Raising a lower bound for paired electrons, a few operators at a time: 10 electrons in 8 orbitals of trifluoroacetic acid with its O1–H bond stretched to 1.25 Å

Trifluoroacetic acid (C₂HF₃O₂, SMILES OC(=O)C(F)(F)F, with its heavy atoms numbered from the left), with its O1–H bond stretched from 0.97 to 1.25 Å. Bond lengths in Å: O1–C2 1.32; C2–O3 1.19. We keep 10 electrons in 8 delocalized RHF/6-31G orbitals, named by their main parts, and freeze the other 46. Filled in the mean field: 1 = σ(O1–C2) + sp(O1) + σ(O1–H), 2 = σ(O1–C2) − sp(O1) − σ(O1–H), 3 = p(O1) + π(C2–O3), 4 = sp(O1) − σ(O1–H), 5 = p(O1) − π(C2–O3). Empty: 6 = π*(C2–O3), 7 = σ*(O1–H), 8 = σ*(O1–C2).

We keep only the states in which every orbital is empty or holds a pair (seniority zero), so that each orbital is a pseudospin. Let b_p remove the pair from orbital p, and n_p = b_p†b_p. Operators on different orbitals commute, b_p b_p = 0 and b_p b_p† = 1 − n_p. Then H = Σ ε_p n_p + Σ_(p<q) [V_pq n_p n_q + K_pq (b_p†b_q + b_q†b_p)], where ε is the energy of a pair, V the repulsion of two pairs and K the exchange integral. It is defined by these rounded values, in millihartree, and any others are zero.
ε1 = −12129, ε2 = −10315, ε3 = −8809, ε4 = −10085, ε5 = −8054, ε6 = −6609, ε7 = −7437, ε8 = −8426
V12 = 2332, V13 = 1947, V14 = 2393, V15 = 1772, V16 = 1596, V17 = 1903, V18 = 2424, V23 = 1801, V24 = 2272, V25 = 1651, V26 = 1460, V27 = 1902, V28 = 2066, V34 = 1782, V35 = 1434, V36 = 1602, V37 = 1427, V38 = 1973, V45 = 1662, V46 = 1329, V47 = 1844, V48 = 2082, V56 = 1529, V57 = 1359, V58 = 1767, V67 = 1112, V68 = 1902, V78 = 1596
K12 = 129, K13 = 72, K14 = 112, K15 = 57, K16 = 15, K17 = 57, K18 = 100, K23 = 23, K24 = 52, K25 = 18, K26 = 17, K27 = 80, K28 = 113, K34 = 19, K35 = 187, K36 = 98, K37 = 10, K38 = 22, K45 = 18, K46 = 5, K47 = 93, K48 = 31, K56 = 116, K57 = 10, K58 = 14, K67 = 4, K68 = 31, K78 = 25

E₀ is the lowest energy of this H for 5 pairs. Leaving out states can only raise the energy, so a lower bound for this H is not one for the whole active space. ⟨H⟩ is linear in the moments, the expectation values of normal-ordered products. As H is real, we can take the state to be real, so that a product and its adjoint have the same moment. Minimizing ⟨H⟩ over all values of the moments that meet a chosen set of necessary conditions is a semidefinite program, and gives a lower bound (the moment or sum-of-squares hierarchy, or bootstrap).

The conditions that we impose are:
- Products of occupations have the moments of some probability distribution over determinants with 5 pairs. Any other moment has the box bounds ±0.5.
- The square O†O has ⟨O†O⟩ ≥ 0 for every real combination O of the operators in a chosen basis, so that their moment matrix ⟨A†B⟩ is positive semidefinite. The basis can hold products of b, b† and n on up to two orbitals. The matrix has a block for each change in the number of pairs: b (with nb), b† (with nb†), b†b (with 1, n and nn), bb and b†b†. A moment enters the program when it first appears in H or in a condition, so a larger basis can bring new unknowns. So we test a candidate on the known part of its matrix, leaving out the operators whose products with it are new moments.

This H is small enough to diagonalize, so we do that first. To make a trial state, we take the main kets of the exact lowest state, and optimize and round their amplitudes. This trial state, which we don't normalize, gives an upper bound. Its kets list the orbitals that hold a pair.
ψ = 200|1 2 3 4 5⟩ − 22|1 2 3 4 6⟩ − 15|1 2 3 5 7⟩ − 13|1 2 4 5 6⟩ − 11|1 3 4 5 7⟩ − 10|1 3 4 5 8⟩ − 6|2 3 4 5 8⟩ − 3|2 3 4 5 7⟩ − 3|1 2 3 5 8⟩ + 2|1 2 3 6 7⟩ − 2|1 2 4 5 8⟩ − |1 3 4 5 6⟩ + |1 3 4 6 7⟩ + |1 2 5 6 7⟩ + |1 3 4 6 8⟩ + |1 3 5 7 8⟩
Its energy is U ≈ −30386.717, and its correlation energy, counted from its first ket, is 41. The orbitals hold 2.00, 1.99, 1.99, 1.99, 1.98, 0.03, 0.02 and 0.01 electrons, each rounded separately. By the gap we mean U minus the lower bound, and by a gain or loss a rise or fall of the lower bound. We also use E₀ to judge our progress and decide when to stop.

We start with these operators in the basis:
Block b: b1, b2, b3, b4, b5, b6, b7, b8
Block b†: b1†, b2†, b3†, b4†, b5†, b6†, b7†, b8†
The bound is then −30387.823.

At each step we look for single operators or small groups that would rule out the current minimizer, and shortlist them, mainly by cheap estimates that use ψ. We try each candidate by solving again, and keep the one that raises the bound most per operator. Those that we show or work through are picked afterwards: the winner, and a sample that favours large gains and violations. Choices are made before rounding, and ties or very near ties are broken arbitrarily. Gains, losses and computed bounds follow from the rounded gaps, so a very small gain or loss shows as zero. Moments, matrix entries, weights and other diagnostics are each rounded from unrounded values, so they can disagree in the last digits, or show as zero when small. Numbers are computed in floating point unless they are called proved. Proved bounds are rounded outwards, and the windows between them come from the printed numbers, as do percentages. By the minimizer we mean the optimal moments, taken near their analytic centre if they aren't unique.

The dual solution is a certificate: it writes ⟨H⟩ as the bound plus nonnegative terms, such as weighted squares. A term's slack is its value in ψ, so the slacks add up to the gap and show where the bound, or ψ, falls short. In a tight certificate, an operator's square can therefore have a large weight only if the operator nearly annihilates ψ. A certificate's split into squares isn't unique, so squares that we quote in different places can come from different splits. If a square averages to −v at the minimizer, forcing it up to zero should raise the bound by about kv²/2, where k is its stiffness. A new operator often gains more than that, since it allows other squares too. One extra solve gives the stiffness of every square: 1/k = gᵀ(∇²Φ)⁻¹g, where g is the gradient of that average with respect to the independent moments, and Φ = −μ Σ log det is the interior-point solver's barrier, summed over the blocks and scalar inequalities, at the central path's point with μ = gap/200.

Step 1. The gap is 1.106. We try 18 candidates, and show 7.
Slack in each block or other part of the certificate, leaving out any that rounds to zero: determinants 0.59, b 0.12, b† 0.40.
(a) The minimizer has ⟨n4n7⟩ = 0.0061 (0.0032 in ψ), ⟨n7⟩ = 0.0095 and ⟨b4†b7⟩ = −0.076. For O = n7b4† + 0.08 b7†,
⟨O†O⟩ = [⟨n7⟩ − ⟨n4n7⟩] + 0.0064[1 − ⟨n7⟩] + 0.16⟨b4†b7⟩ = 0.0034 + 0.0063 − 0.0122 = −0.0025, against 0.00003 in ψ.
Adding n7b4† would bring in 6 new moments, and give the enlarged matrix the lowest eigenvalue −0.0040, whose eigenvector's square has stiffness 16000, which suggests a gain of 0.13. It gains 0.035.
(b) The minimizer has ⟨n4⟩ = 0.99. For O = b7 − 0.8 n4b7 + 0.08 b4,
⟨O†O⟩ = ⟨n7⟩ + 0.64⟨n4n7⟩ + 0.0064⟨n4⟩ − 1.6⟨n4n7⟩ + 0.16⟨b4†b7⟩ = 0.0095 + 0.0039 + 0.0063 − 0.0098 − 0.0122 = −0.0023, against 0.00018 in ψ.
Adding n4b7 would bring in 6 new moments, and give eigenvalue −0.0014 and stiffness 120000, so we expect 0.12. It gains 0.034.
(c) The minimizer has ⟨n2n8⟩ = 0.0041 (0.0012 in ψ), ⟨n2⟩ = 0.99, ⟨n8⟩ = 0.0041 and ⟨b2†b8⟩ = −0.055. For O = b2†b8 + 0.05 n2,
⟨O†O⟩ = [⟨n8⟩ − ⟨n2n8⟩] + 0.0025⟨n2⟩ + 0.1⟨b2†b8⟩ = 0.0000 + 0.0025 − 0.0055 = −0.0030, against 0.00002 in ψ.
Adding n2 and b2†b8 would give eigenvalue −0.0030 and stiffness 35000, so we expect 0.16. They gain 0.037.
Gains from other candidates: n2b8 → 0.037; n2b5† and n5b2† → 0.005; n8b2† → 0.037; n6b3† → 0.000.
We keep n2b8.

Step 2. The gap is 1.069. We try 14 candidates, and show 6.
Terms with most slack, taking at most one from each block: 116⟨n1n3n4n5n8⟩ has 0.28; the square of b1† + 0.89 b2† + 0.58 b3† + 0.54 b5† + … with weight 667 has 0.23; 56⟨n1n3n4n5n7⟩ has 0.16.
The minimizer has ⟨n7n8⟩ = 0.00297 (0.0000 in ψ), ⟨n7⟩ = 0.0095, ⟨n8⟩ = 0.0041 and ⟨b7†b8⟩ = 0.0045. For O = b8 − 0.9 n7b8 − 0.5 b7,
⟨O†O⟩ = ⟨n8⟩ + 0.81⟨n7n8⟩ + 0.25⟨n7⟩ − 1.8⟨n7n8⟩ − ⟨b7†b8⟩ = 0.00410 + 0.00241 + 0.00238 − 0.00535 − 0.00450 = −0.00096, against 0.0016 in ψ.
Adding n7b8 would bring in 6 new moments, and give eigenvalue −0.00058 and stiffness 530000, so we expect 0.089. It gains 0.124.
Other candidates:
add | lowest eigenvector of the enlarged matrix | eigenvalue −v | eigenvector's square in ψ | k | kv²/2 | gain
b8†b7, n8, n7n8 | 0.7 n8 − 0.5 n7n8 − 0.4 b8†b7 | −0.00095 | 0.00090 | 210000 | 0.095 | 0.153
n2b4† | 0.8 b2† − 0.6 n2b4† − 0.2 b4† + 0.03 b8† | −0.0012 | 0.00035 | 49000 | 0.035 | 0.081
n2b7†, n7b8†, n8b7† | 0.7 n8b7† − 0.5 n7b8† + 0.4 b7† − 0.4 n2b7† + … | −0.0021 | 0.0016 | 60000 | 0.13 | 0.160
n7b8†, n8b7† | 0.9 n8b7† − 0.5 n7b8† + … | −0.0015 | 0.0013 | 100000 | 0.11 | 0.153
b2†b7†, b2†b8† | 0.9 b2†b7† − 0.5 b2†b8† | −0.0018 | 0.00022 | 21000 | 0.034 | 0.223
We keep n7b8. The new certificate has n7b8 in the square of b8 − n7b8 − 0.4 b7 − 0.29 n2b8, with weight 116.

Step 3. The gap is 0.945. We try 27 candidates, and show 8.
(a) The minimizer has ⟨n7b4†b8⟩ = 0.024 (0.000 in ψ; coefficient 0 in ⟨H⟩), ⟨n4n7⟩ = 0.003 and ⟨n7n8⟩ = 0.002. For O = n7b4 − n7b8,
⟨O†O⟩ = ⟨n4n7⟩ + ⟨n7n8⟩ − 2⟨n7b4†b8⟩ = 0.003 + 0.002 − 0.048 = −0.043, against 0.0037 in ψ.
Adding n7b4 would bring in 6 new moments, and give eigenvalue −0.030 and stiffness 1100, so we expect 0.50. It gains 0.148.
(b) The minimizer has ⟨n7b2†b8⟩ = −0.032 (0.000 in ψ; coefficient 0 in ⟨H⟩) and ⟨n2n7⟩ = 0.005. For O = n7b2 + n7b8,
⟨O†O⟩ = ⟨n2n7⟩ + ⟨n7n8⟩ + 2⟨n7b2†b8⟩ = 0.005 + 0.002 − 0.064 = −0.057, against 0.0051 in ψ.
Adding n7b2 would bring in 5 new moments, and give eigenvalue −0.041 and stiffness 530, so we expect 0.45. It gains 0.181.
(c) The minimizer has ⟨n2⟩ = 0.994 and ⟨n7⟩ = 0.009. For O = b2† + n7b8†,
⟨O†O⟩ = [1 − ⟨n2⟩] + [⟨n7⟩ − ⟨n7n8⟩] + 2⟨n7b2†b8⟩ = 0.006 + 0.007 − 0.064 = −0.051, against 0.014 in ψ.
Adding n7b8† would give eigenvalue −0.039 and stiffness 1400, so we expect 1.1, except that a gain can't exceed the gap. It gains 0.205.
Gains from other candidates: b4†b8, b7†b4 and n7 → 0.157; b4†b8 and n4n7 → 0.157; n2b1 → 0.005; n7b1† → 0.000; b4b7 and b7b8 → 0.148.
We keep n7b8†.

Step 4. The gap is 0.740. We try 20 candidates, and show 8.
Slack by part: determinants 0.26, b 0.10, b† 0.38.
Terms with most slack: the square of b1† + 0.76 b2† + 0.55 b3† + 0.49 b5† + … with weight 792 has 0.22; 56⟨n1n3n4n5n7⟩ has 0.16; the square of b8 + 0.31 b6 − 0.07 n7b8 + 0.06 b2 + … with weight 526 has 0.07.
The minimizer has ⟨n1n7⟩ = 0.0095 (0.0086 in ψ). For A = n7b1† and B = b7†,
⟨A†A⟩ = ⟨n7⟩ − ⟨n1n7⟩ = 0
⟨A†B⟩ = ⟨b1†b7⟩ = −0.0159, ⟨B†B⟩ = 1 − ⟨n7⟩ = 0.99
So O = A + 0.02B has ⟨O†O⟩ = −0.00024, against 0.000032 in ψ.
Adding n7b1† would bring in 5 new moments, and give eigenvalue −0.00043 and stiffness 800000, so we expect 0.074. It gains 0.040.
Other candidates:
add | eigenvector | −v | in ψ | k | kv²/2 | gain
n1, b1†b7 | b1†b7 + 0.016 n1 | −0.00025 | 0.000008 | 2100000 | 0.066 | 0.038
n4, b4†b8 | b4†b8 + 0.014 n4 | −0.00017 | 0.000023 | 1200000 | 0.017 | 0.015
n4, b4†b8, n4n7 | b4†b8 + 0.1 n4n7 + 0.013 n4 | −0.00022 | 0.000015 | 920000 | 0.022 | 0.022
n1b7 | 0.7 b7 − 0.7 n1b7 + … | −0.00013 | 0.000005 | 8300000 | 0.070 | 0.038
n2b8† | 0.8 b2† − 0.4 b4† − 0.3 b1† + 0.2 n2b8† + … | −0.000069 | 0.000036 | 41000 | <0.001 | 0.046
n5b3† | 0.7 n5b3† − 0.6 b5† + 0.3 b3† | −0.00027 | 0.00013 | 1100000 | 0.040 | 0.033
b4†b7†, b7†b8† | b4†b7† + 0.013 b7†b8† | −0.00016 | 0.000006 | 1200000 | 0.015 | 0.015
We keep n2b8†.

Step 5. The gap is 0.694. We try 20 candidates, and show 9.
(a) The minimizer has ⟨n7⟩ = 0.0094 (0.0088 in ψ). For A = b4†b7† and B = b7†b8†,
⟨A†A⟩ = 1 − ⟨n4⟩ − ⟨n7⟩ + ⟨n4n7⟩ = 0.00001
⟨A†B⟩ = ⟨b4†b8⟩ − ⟨n7b4†b8⟩ = −0.013, ⟨B†B⟩ = 1 − ⟨n7⟩ − ⟨n8⟩ + ⟨n7n8⟩ = 0.99
So O = A + 0.01B has ⟨O†O⟩ = −0.00015, against 0.000026 in ψ.
Adding b4†b7† and b7†b8† would give eigenvalue −0.00016 and stiffness 1300000, so we expect 0.017. They gain 0.018.
(b) The minimizer has ⟨n1n7⟩ = 0.0094 (0.0086 in ψ). For A = n7b1† and B = b7†,
⟨A†A⟩ = ⟨n7⟩ − ⟨n1n7⟩ = 0
⟨A†B⟩ = ⟨b1†b7⟩ = −0.0160, ⟨B†B⟩ = 1 − ⟨n7⟩ = 0.99
So O = A + 0.02B has ⟨O†O⟩ = −0.00024, against 0.000032 in ψ.
Adding n7b1† would bring in 6 new moments, and give eigenvalue −0.00043 and stiffness 850000, so we expect 0.079. It gains 0.043.
Gains from other candidates: n1 and b1†b7 → 0.041; b4†b8, n2n4 and n4n7 → 0.026; n1b7 → 0.041; n4b8 → 0.019; n2b4† → 0.001; n5b3† → 0.034; n8b3† → 0.004.
We keep n7b1†. To see why n7b1† and b7† go together, note that n7b1†|2 3 4 5 7⟩ = b7†|1 2 3 4 5⟩. These kets have amplitudes −3 and 200 in ψ, so they cancel in n7b1† + 0.015 b7†. Its square averages to 0.0000044 in ψ, against 0.00022 for n7b1† alone. The new certificate has n7b1† in the square of n7b1† + 0.03 n7b8† + 0.015 b7†, with weight 212.

Step 6. The gap is 0.651. We try 18 candidates, and show 9.
(a) The minimizer has ⟨b3†b5⟩ = 0.00729 (0.00700 in ψ; coefficient 374 in ⟨H⟩, counting every term with this moment). For A = n5b3† and B = b5†,
⟨A†A⟩ = ⟨n5⟩ − ⟨n3n5⟩ = 0.00407
⟨A†B⟩ = ⟨b3†b5⟩ = 0.00729, ⟨B†B⟩ = 1 − ⟨n5⟩ = 0.0122
So O = A − 0.6B has ⟨O†O⟩ = −0.00029, against 0.00012 in ψ.
Adding n5b3† would bring in 9 new moments, and give eigenvalue −0.00027 and stiffness 1000000, so we expect 0.036. It gains 0.028.
(b) The minimizer has ⟨n4n7⟩ = 0.003624 (0.0032 in ψ), ⟨b4†b7⟩ = −0.07651 (−0.0745 in ψ; coefficient 186 in ⟨H⟩), ⟨n4⟩ = 0.994 and ⟨n7⟩ = 0.009435. For O = b7 − n4b7 + 0.08 b4,
⟨O†O⟩ = ⟨n7⟩ + ⟨n4n7⟩ + 0.0064⟨n4⟩ − 2⟨n4n7⟩ + 0.16⟨b4†b7⟩ = 0.009435 + 0.003624 + 0.006362 − 0.007248 − 0.012242 = −0.000069, against 0.000054 in ψ.
Adding n4b7 would bring in 7 new moments, and give eigenvalue −0.000046 and stiffness 6200000, so we expect 0.007. It gains 0.007.
(c) The minimizer has ⟨n3⟩ = 1.00, ⟨n8⟩ = 0.00373, ⟨n3n8⟩ = 0.003712 and ⟨b3†b8⟩ = −0.0096. For O = b8 − n3b8 + 0.01 b3,
⟨O†O⟩ = ⟨n8⟩ + ⟨n3n8⟩ + 0.0001⟨n3⟩ − 2⟨n3n8⟩ + 0.02⟨b3†b8⟩ = 0.003730 + 0.003712 + 0.000100 − 0.007424 − 0.000192 = −0.000074, against 0.0000024 in ψ.
Adding n3b8 would bring in 6 new moments, and give eigenvalue −0.000044 and stiffness 4300000, so we expect 0.004. It gains 0.006.
Gains from other candidates: n4, b4†b7 and n4n7 → 0.007; n7b4 → 0.000; n3b5† → 0.015; n3b5† and n5b3† → 0.029; n8b3† → 0.005; b2†b4† and b2†b8† → 0.004.
We keep n5b3†.

Step 7. The gap is 0.623. We try 44 candidates, and show 8.
(a) The minimizer has ⟨n2n5b3†b8⟩ = −0.0023 (−0.010 in ψ; coefficient 0 in ⟨H⟩), ⟨n3⟩ = 0.996, ⟨n2n8⟩ = 0.0011, ⟨n3n5⟩ = 0.9835 and ⟨n2b3†b8⟩ = −0.0095. For O = n2b8 + 0.4 b3 − 0.4 n5b3,
⟨O†O⟩ = ⟨n2n8⟩ + 0.16⟨n3⟩ + 0.16⟨n3n5⟩ + 0.8⟨n2b3†b8⟩ − 0.8⟨n2n5b3†b8⟩ − 0.32⟨n3n5⟩ = 0.0011 + 0.1594 + 0.1574 − 0.0076 + 0.0018 − 0.3147 = −0.0026, against 0.0031 in ψ.
Adding n5b3 would give eigenvalue −0.0048 and stiffness 1300, so we expect 0.015. It gains 0.015.
(b) The minimizer has ⟨n4n8⟩ = 0.00368 (0.00343 in ψ). For A = b4†b8 and B = n4,
⟨A†A⟩ = ⟨n8⟩ − ⟨n4n8⟩ = 0.00004
⟨A†B⟩ = ⟨b4†b8⟩ = −0.0135, ⟨B†B⟩ = ⟨n4⟩ = 0.99
So O = A + 0.01B has ⟨O†O⟩ = −0.00013, against 0.000045 in ψ.
Adding n4 and b4†b8 would give eigenvalue −0.00015 and stiffness 960000, so we expect 0.011. They gain 0.006.
Gains from other candidates: n2 and b4†b8 → 0.005; b6†b3 and n5n6 → 0.009; n2b3†, n8b3† and n5b8† → 0.005; n8b4† → 0.007; n5b8† → 0.005; b3b5 and b5b6 → 0.009.
We keep n5b3.

Step 8. The gap is 0.608. We try 35 candidates, and show 4.
Gains from some candidates: n5b8 → 0.001; n2b4† → 0.004; n7b2† → 0.001; n4b8† and n8b4† → 0.004.
A larger group can help where its members can't. So when progress is slow, we may also add many of a block's operators at once, and repeatedly drop those that the certificate needs least. Of the groups along the way that are small enough for one step (never over 14) and keep over 15% of the gain that the pruning starts with, we take the one that gains most per operator. Blocks that lack fewer than four operators are left out. A dash means that the operators added gain too little to be worth pruning, or that pruning left no such group. In blocks b†b, b and b† the pruning starts from only 40 of the missing operators.
block | missing operators | gain from all | group left by pruning | its gain | per operator
b†b | 93 | 0.267 | b4†b7, b4†b8, b5†b7, b5†b8, b7†b8, n4n7, n5n7 | 0.091 | 0.013
b | 53 | 0.263 | n2b4, n2b7, n3b6, n4b7, n4b8, n6b3, n7b1, n7b2, n7b3, n7b4, n7b5, n7b6 | 0.189 | 0.016
b† | 52 | 0.266 | n4b8†, n8b4†, n7b5†, n7b6† | 0.172 | 0.043
bb | 28 | 0.000 | – | – | –
b†b† | 28 | 0.006 | – | – | –
We keep n4b8†, n8b4†, n7b5† and n7b6†.

With 11 operators added, the bound is −30387.153 and the gap is 0.436. We stop here, because little is left to gain in this way.

Gains from completing one block: b†b → 0.095; b → 0.092; b† → 0.094; bb → 0.001; b†b† → 0.032.
Putting every allowed operator into the basis would leave a gap of 0.341.

The sum-of-squares certificate for the conditions that we chose, rounded to rational numbers and verified in exact arithmetic, proves E₀ ≥ −30387.154. These are some of its main squares:
weight | operator | slack
2545 | b1† − 0.13 n7b1† + 0.05 b2† + 0.04 b4† + … | 0.080
1527 | n7b5† − 0.52 b5† + 0.11 n7b6† − 0.11 n7b1† + … | 0.031
1335 | b2† + 0.11 n2b8† − 0.06 b8† + 0.06 b7† + … | 0.068
1107 | b4† + 0.08 b7† + 0.04 b8† + … | 0.023
1028 | b3† + 0.26 b5† + 0.09 b6† + … | 0.082
747 | b8 − 0.32 n7b8 − 0.17 n2b8 + 0.05 b2 + … | 0.051
Note that b2†|1 3 4 5 8⟩ = n2b8†|1 2 3 4 5⟩. These kets have amplitudes −10 and 200 in ψ, so they cancel in b2† + 0.05 n2b8†. Its square averages to 0.0030 in ψ, against 0.0055 for b2† alone.
Note that b4†|1 2 3 5 7⟩ = b7†|1 2 3 4 5⟩. These kets have amplitudes −15 and 200 in ψ, so they cancel in b4† + 0.075 b7†. Its square averages to 0.00023 in ψ, against 0.0058 for b4† alone.
Note that b3†|1 2 4 5 6⟩ = b6†|1 2 3 4 5⟩. These kets have amplitudes −13 and 200 in ψ, so they cancel in b3† + 0.065 b6†. Its square averages to 0.00013 in ψ, against 0.0042 for b3† alone.

With the trial state, we have proved −30387.154 ≤ E₀ ≤ −30386.717, a window of 0.437, or 1.1% of ψ's correlation energy. Our earlier diagonalization gave E₀ ≈ −30387.058, so the lower bound is off by 0.096 and the upper by 0.341.